One hole at infinite repulsion on a graph of six sites and seven bonds

Five electrons, at most one to a site, move with the hopping T for each spin, whose one-particle matrix is also called T. For this Hamiltonian H, enclose the lowest eigenvalue E₀, and compare it with the fully polarized states, for
  (a) T = (c₁†c₂ + c₁†c₃ + c₁†c₄ + 2c₂†c₅ + 2c₃†c₅ + 2c₄†c₅ + 2c₅†c₆ + h.c.)
  (b) T = (2c₁†c₂ + 2c₁†c₃ + 2c₁†c₄ + c₂†c₅ + c₃†c₅ + c₄†c₅ + 3c₅†c₆ + h.c.)
  (c) T = (c₁†c₂ + c₁†c₃ + c₁†c₄ + 3c₂†c₅ + 3c₃†c₅ + 3c₄†c₅ + c₅†c₆ + h.c.)
  (d) T = (c₁†c₂ + c₁†c₃ + c₁†c₄ + c₂†c₅ + c₃†c₅ + c₄†c₅ + c₅†c₆ + h.c.)

Bounds are rounded outwards (lower ones down, upper ones up). Percentages come from the rounded numbers as printed.

(a) Split a state by the hole's site. Each hop maps one part unitarily onto another, so by Cauchy–Schwarz the energy is at least that of one particle whose amplitudes are the parts' norms, with every hopping negative (Nagaoka). For a positive vector, the least ratio of image to vector bounds that matrix from below. The negative hoppings map (10, 14, 14, 14, 25, 12) to (−42, −60, −60, −60, −108, −50), so E₀ ≥ −4.32.

Among polarized electrons the hole moves with −T. Here −T already has only negative hoppings, so a polarized state is a ground state. The amplitudes (3, 4, 4, 4, 7, 3) go to (−12, −17, −17, −17, −30, −14), and ⟨H⟩ = −492/115 ≤ −4.2782.

Hence −4.32 ≤ E₀ ≤ −4.2782, a gap of 0.98% of the trial energy's depth below the spectrum's mean (at 0). Numerically (uncertified) E₀ ≈ −4.2832, so the lower bound has 88% of the slack.

(b) The negative hoppings map (17, 12, 12, 12, 17, 12) to (−72, −51, −51, −51, −72, −51), so E₀ ≥ −17/4 = −4.25.

Here −T already has only negative hoppings, so a polarized state is a ground state. The amplitudes (7, 5, 5, 5, 7, 5) go to (−30, −21, −21, −21, −30, −21), and ⟨H⟩ = −840/198 = −140/33 ≤ −4.2424.

Hence −4.25 ≤ E₀ ≤ −4.2424, a gap of 0.18% of the trial energy's depth below the spectrum's mean (at 0). Numerically E₀ ≈ −4.24264, so the lower bound has 97% of the slack.

(c) The negative hoppings map (5, 9, 9, 9, 15, 3) to (−27, −50, −50, −50, −84, −15), so E₀ ≥ −28/5 = −5.6.

Here −T already has only negative hoppings, so a polarized state is a ground state. The amplitudes (2, 4, 4, 4, 7, 1) go to (−12, −23, −23, −23, −37, −7), and ⟨H⟩ = −566/102 = −283/51 ≤ −5.5490.

Hence −5.6 ≤ E₀ ≤ −5.5490, a gap of 0.92% of the trial energy's depth below the spectrum's mean (at 0). Numerically E₀ ≈ −5.5590, so the lower bound has 80% of the slack.

(d) The negative hoppings map (21, 18, 18, 18, 25, 10) to (−54, −46, −46, −46, −64, −25), so E₀ ≥ −18/7 ≥ −2.5715.

Here −T already has only negative hoppings, so a polarized state is a ground state. The amplitudes (6, 5, 5, 5, 7, 3) go to (−15, −13, −13, −13, −18, −7), and ⟨H⟩ = −432/169 ≤ −2.5562.

Hence −2.5715 ≤ E₀ ≤ −2.5562, a gap of 0.60% of the trial energy's depth below the spectrum's mean (at 0). Numerically E₀ ≈ −2.5576, so the lower bound has 91% of the slack.